Delsarte–Yudin and Cohn–Woo three-point bounds for 48 particles on the sphere S⁷ with the Coulomb repulsion 1/r

N = 48 classical particles lie on the unit sphere in ℝ⁸, and r is the chord between two. The energy E sums 1/r over all 1128 pairs, and E₀ is its minimum.

Bounds are rounded outwards (lower ones down, upper ones up). The percentages that pairs and triples leave or close come from the printed bounds, and shares of the slack are rounded so that they add up.

With t = x·y = 1 − r²/2, a pair has f(t) = 1/(2 − 2t)^(1/2). The zonal polynomials of S⁷ are P₁ = t, P₂ = (8t² − 1)/7, P₃ = (10t³ − 3t)/7, P₄ = (40t⁴ − 20t² + 1)/21, P₅ = (56t⁵ − 40t³ + 5t)/21, … By the addition theorem, each structure factor S_k = 1 + (1/24) Σ_pairs P_k(t) is a sum of squares. For h = Σ c_k P_k,
E = 1152 c₀ − 24 h(1) + Σ_pairs (f − h) + 24 Σ_(k≥1) c_k S_k,
so E₀ ≥ 1152 c₀ − 24 h(1) if h ≤ f and c₁, c₂, … ≥ 0.

Where should h touch f? The uniform moments are ⟨t^j⟩ = 0, 1/8, 0, 3/80, 0, … If S₁ to S_m vanished, a particle's 47 partners would have Σ t^j = 48⟨t^j⟩ − 1 = −1, 5, −1, 4/5, −1, … up to j = m. Rule m, the Gauss or Radau quadrature for these sums, puts w partners at each root t of a polynomial. As f's derivatives are nonnegative, its Hermite interpolant there is an h ≤ f. Each has c_k ≥ 0, and proves E₀ ≥ 24 Σ w f. The last column is the rule's own 1 + Σ w P_(m+1)(t), which no real configuration can make negative. All entries are calculated from the unrounded t and w.
m | polynomial | t (w) | f(t) | lower bound | S_(m+1)
1 | 47t + 1 | −0.021 (47) | 0.6997 | 789.2 | −5.7
2 | (t + 1)(23t − 2) | −1 (4.68), 2/23 (42.32) | 0.5000, 0.7400 | 807.7 | −5.2
3 | 39t² + 7t − 4 | −0.422 (18.66), 0.243 (28.34) | 0.5929, 0.8126 | 818.233 | −0.21
4 | (t + 1)(20t² + 3t − 2) | −1 (0.2), −2/5 (19.23), 1/4 (27.57) | 0.5000, 0.5976, 0.8165 | 818.466 | 1.7
At m = 5, 10t³ + 70t² + 11t − 7 has a root outside (−1, 1). Rule 4 has S₆ = 2.1, S₇ = 0.20, S₈ = 0.79, S₉ = 1.1, S₁₀ = 1.3, and nothing negative up to k = 18, so by duality those degrees add nothing.

For an explicit h of degree 4, round the nodes to −1, −0.4, −0.4, 0.25, 0.25 (doubled where h is tangent). Calculated unrounded and shown to 6 decimals, f's divided differences are
order 0: 0.5, 0.597614, 0.597614, 0.816497, 0.816497
order 1: 0.162691, 0.213434, 0.336742, 0.544331
order 2: 0.084572, 0.189705, 0.319368
order 3: 0.084106, 0.199481
order 4: 0.0923
h = 0.5 + 0.162691(t + 1) + 0.084572(t + 1)(t + 0.4) + 0.084106(t + 1)(t + 0.4)² + 0.0923(t + 1)(t + 0.4)²(t − 0.25)
= 0.706284 + 0.354449t + 0.283037t² + 0.227171t³ + 0.0923t⁴
= 0.745125 + 0.422601 P₁ + 0.288038 P₂ + 0.15902 P₃ + 0.048457 P₄.
Here f − h = (t + 1)(t + 0.4)²(t − 0.25)² f⁽⁵⁾(ξ)/120 ≥ 0, h(1) = 1.663241 and E₀ ≥ 818.46.

Could real particles follow rule 4? Call its shells A, B, C. The polynomials ℓ_a = Σ ℓ_ak P_k that are 1 on shell a and 0 on the others are 0.0333 + 0.2 P₁ + 1.1667 P₂, 0.3205 − 1.9231 P₁ − 2.2436 P₂, 0.6462 + 1.7231 P₁ + 1.0769 P₂. Sums of their products would be uniform averages, so a pair in shell c, at t, would carry 48 Σ ℓ_ak ℓ_bk P_k(t)/n_k − ℓ_a(1)δ_bc − ℓ_b(1)δ_ac triangles with the other sides a and b, where n_k = 1, 8, 35 counts harmonics. The table uses the unrounded t and ℓ, and takes each triangle on one of its sides.
ab on c | Gram determinant | count
AA on A | −4 | −1.12
AB on A | −1.96 | 3.077
AC on A | −0.563 | −2.757
BB on A | −0.64 | −10.355
BC on A | −0.023 | 26.509
CC on A | −0.25 | 3.817
BB on B | 0.392 | 4.024
BC on B | 0.698 | 14.315
CC on B | 0.665 | 12.979
CC on C | 0.844 | 17.488
The count is negative for AA on A, AC on A and BB on A. The count is positive, although a negative determinant forbids the triangle, for AB on A, BC on A and CC on A.

For three distinct particles x, y, z let u = x·y, v = x·z, p = y·z − uv and q = (1 − u²)(1 − v²). The zonal polynomials of the azimuths about x become Q₀ = 1, Q₁ = p, Q₂ = (7p² − q)/6, Q₃ = (3p³ − pq)/2, Q₄ = (33p⁴ − 18p²q + q²)/16, Q₅ = (143p⁵ − 110p³q + 15pq²)/48, … Averaged over triples, M_k[i, j] = 46⟨u^i v^j Q_k⟩ + ⟨u^(i+j) (1 − u²)^k⟩ is positive semidefinite, by the same addition theorem, and the Gram determinant requires q ≥ p². A semidefinite program adds this up to total degree D, and interval arithmetic verifies its bound.
D | moments | nearest shells t (w) with w > 0.06, uncertified | lower bound | seconds
8 | 40 | −1 (0.1), −0.84 (0.3), −0.4 (19.1), 0.25 (27.5) | 818.508 | 0.5
10 | 66 | −0.78 (0.6), −0.4 (17.9), −0.15 (1.4), 0.25 (27) | 818.544 | 0.8
12 | 101 | −0.87 (0.1), −0.51 (7.7), −0.32 (12), 0.08 (1.5), 0.26 (25.7) | 818.572 | 1.7
14 | 146 | −0.53 (5.4), −0.36 (12.8), −0.18 (1.7), 0.2 (8.7), 0.27 (18.3) | 818.583 | 15
16 | 203 | …, −0.4 (5.9), −0.29 (8), 0.16 (3.1), 0.26 (23), 0.34 (1) | 818.585 | 25

The best of 1000 numerical descents has, numerically, 8 kinds of site, with t from −0.631 to 0.457. Its verified energy gives 818.585 ≤ E₀ ≤ 819.003. Random positions average 848.88, so the correlation energy (the amount that the upper bound saves) is 29.88. Pairs alone leave 1.8% of the correlation energy. Triples close 7.8% of that at D = 8, 14.5% at D = 10, 19.7% at D = 12, 21.8% at D = 14 and 22.2% at D = 16, leaving 1.4%.

At D = 10 the gain over pairs (uncertified) falls to 83% without M₀, 17% without M₁, 38% without M₂ and 34% without M₃. It stays above 95% without any one of q ≥ p², M₄ and M₅. At D = 16, S₁ to S₆ are 0, 0.00014, 0, 0.010, 1.8, 1.7 in the relaxed optimum (where 0 means under 10⁻⁴) and 2.4×10⁻⁸, 7.2×10⁻⁵, 0.0084, 0.11, 1.9, 1.5 in the trial. On the trial, the certificate's slack comes from M₃ (41%), penalized triangles (29%), M₂ (14%), M₄ (8%), M₁ (6%) and smaller terms (2%). No pair's slack can exceed the gap, so interval bounds on it show that a ground state has every r ≥ 0.26.